Lower bounds from spin-reflection positivity for a C₁₁H₁₁ radical with one square in the Pariser–Parr–Pople model

The molecule is C₁₁H₁₁, with the SMILES [CH2]C=C1C(=CC=C)C=C1C=C. Its 11 carbons, numbered in that order, have one π orbital each, and the 11 bonds are 1–2–…–7, 8–9–10–11, 3–9 and 4–8. The Hamiltonian is H = −t Σ hᵢⱼ + U Σ nᵢ↑nᵢ↓ + Σ Vᵢⱼ(nᵢ − 1)(nⱼ − 1), where hᵢⱼ = Σσ (c†ᵢσ cⱼσ + h.c.) hops along a bond. Here t = 2.4 eV and U = 11.13 eV. The geometry is idealized as flat, with bonds of 1.4 Å, regular rings, radial bonds from the rings and 120° angles in the chains; 1–2–3–4, 3–4–5–6, 4–5–6–7 and 3–9–10–11 are trans. The last sum has each pair of atoms once. At r Å apart, Vᵢⱼ is the Mataga–Nishimoto form U/(1 + Ur/14.4) rounded to 0.01 eV, which at the shortest distances gives 5.35 eV at 1.40 Å, 4.40 eV at 1.98 Å and 3.87 eV at 2.425 Å.

E(M) is the lowest energy of this finite lattice model with 11 π electrons and Sᶻ = M, that is, with total spin at least M. We certify these energies and the spin gap.

Bounds are rounded outwards (lower ones down, upper ones up), unless marked ≈. Differences and percentages come from the printed numbers.

Atoms 1, 3, 5, 7, 8 and 10 form one sublattice, against five in the other, and we start from half the difference, M = 1/2. Exchange particles and holes for the down spins, with a sign on one sublattice. A state becomes a 462×462 matrix W, indexed by the occupations a of six up electrons and b of six down holes. H acts as L(W) = TW + WT + D∘W, where T is the spinless hopping, ∘ multiplies entries, and D(a, b) = ½Σᵢⱼ Vᵢⱼ(aᵢ − bᵢ)(aⱼ − bⱼ) with Vᵢᵢ = 11.13 eV. Moving one electron from atom 1 to 2 costs D = 11.13 − 5.35 = 5.78 eV. The matrix V has no eigenvalue below 4.48 eV, so the cross term −a·Vb is minus a Gram matrix.

Replacing a Hermitian W by |W| can't raise that term and changes no other, so some lowest state has W₀ ⪰ 0 (Lieb). If W ≻ 0 and L(W) ⪰ eW, then E(1/2) tr(W₀W) = tr(W₀L(W)) ≥ e tr(W₀W). This matrix form of Barta's bound needs only 462×462 factorizations for 213,444 amplitudes. The Hückel levels are ±5.764, ±3.743, ±3.103, ±2.400, ±0.858 and 0 eV. W = 1 has L(W) = 2T, so the lowest six give e ≈ 2×(−15.868) = −31.736 eV. The best determinant found gives −17.03642 eV and a converged Lanczos vector −19.08458 eV. Errors below are measured from the latter, as shares of the correlation energy between the two, 2.04816 eV.

The matrix exp(−βT) is a projected spin-density-wave state, and multiplying its entries by exp(−gD), a Jastrow factor, keeps it positive (β and g are in 1/eV). With tr W² = 1 and δ = 10⁻⁷ added to the diagonal, the largest e and the Rayleigh quotient bracket E(1/2) (a dash is below −100):

β | g = 0 | g = 0.02 | g = 0.05 | g = 0.07 | g = 0.1
0.15 | [−23.0, −14.1] | [−23.6, −13.2] | [−24.5, −11.9] | [−25.1, −11.0] | [−25.9, −9.6]
0.3 | [−71, −17.3] | [−27.3, −17.3] | [−21.1, −16.8] | [−21.8, −16.2] | [−22.8, −15.0]
0.4 | [–, −17.4] | [−57, −17.9] | [−20.7, −17.9] | [−20.7, −17.6] | [−21.7, −16.7]
0.7 | [–, −16.4] | [–, −17.5] | [−39, −18.48] | [−25.3, −18.71] | [−21.7, −18.47]
1.5 | [–, −15.4] | [–, −16.6] | [−67, −18.0] | [−49, −18.49] | [−38, −18.64]
3 | [–, −15.1] | [–, −16.4] | [−98, −17.8] | [−82, −18.32] | [−69, −18.54]

The best lower bound here, at β = 0.4 and g = 0.07, errs by 79%, and the best upper bound, at β = 0.7 and g = 0.07, by 18%. Lanczos vectors grown from W = 1 needn't be positive, so δ is tuned for their lower bounds.

steps | least eigenvalue of W | δ | E(1/2) ≥ | error | E(1/2) ≤ | error
4 | −0.03 | 0.1 | −24.31 | 255% | −15.941 | 153%
8 | −0.01 | 0.1 | −21.70 | 128% | −18.648 | 21%
12 | −0.01 | 0.3 | −24.89 | 283% | −18.985 | 4.9%
16 | −0.001 | 0.01 | −23.18 | 200% | −19.059 | 1.2%
24 | −2×10⁻⁴ | 0.001 | −20.17 | 53% | −19.08431 | 0.013%
32 | −10⁻⁵ | 3×10⁻⁴ | −19.30 | 11% | −19.08457 | 0.00049%

After 108 Lanczos steps, W's eigenvalues begin 0.812, 0.304, 0.219, 0.207 and 0.174. With δ = 10⁻⁹ it proves −19.08459 ≤ E(1/2) ≤ −19.08458 eV, in 3.2 s. Other sectors go the same way.

M | size of W | free electrons | E(M) ≥ | E(M) ≤ | E(M) − E(M − 1)
1/2 | 462 | −31.736 | −19.0846 | −19.0845 | –
3/2 | 330 | −30.020 | −18.0041 | −18.0040 | [1.0804, 1.0806]
5/2 | 165 | −25.220 | −14.9874 | −14.9873 | [3.0166, 3.0168]
7/2 | 55 | −19.014 | −11.3915 | −11.3914 | [3.5958, 3.5960]
9/2 | 11 | −11.528 | −7.0615 | −7.0614 | [4.3299, 4.3301]
11/2 | 1 | 0.000 | 0.0000 | 0.0000 | [7.0614, 7.0615]

So the ground state is a doublet, and the lowest state of higher spin is 1.0804 to 1.0806 eV above it, against 1.716 eV for free electrons.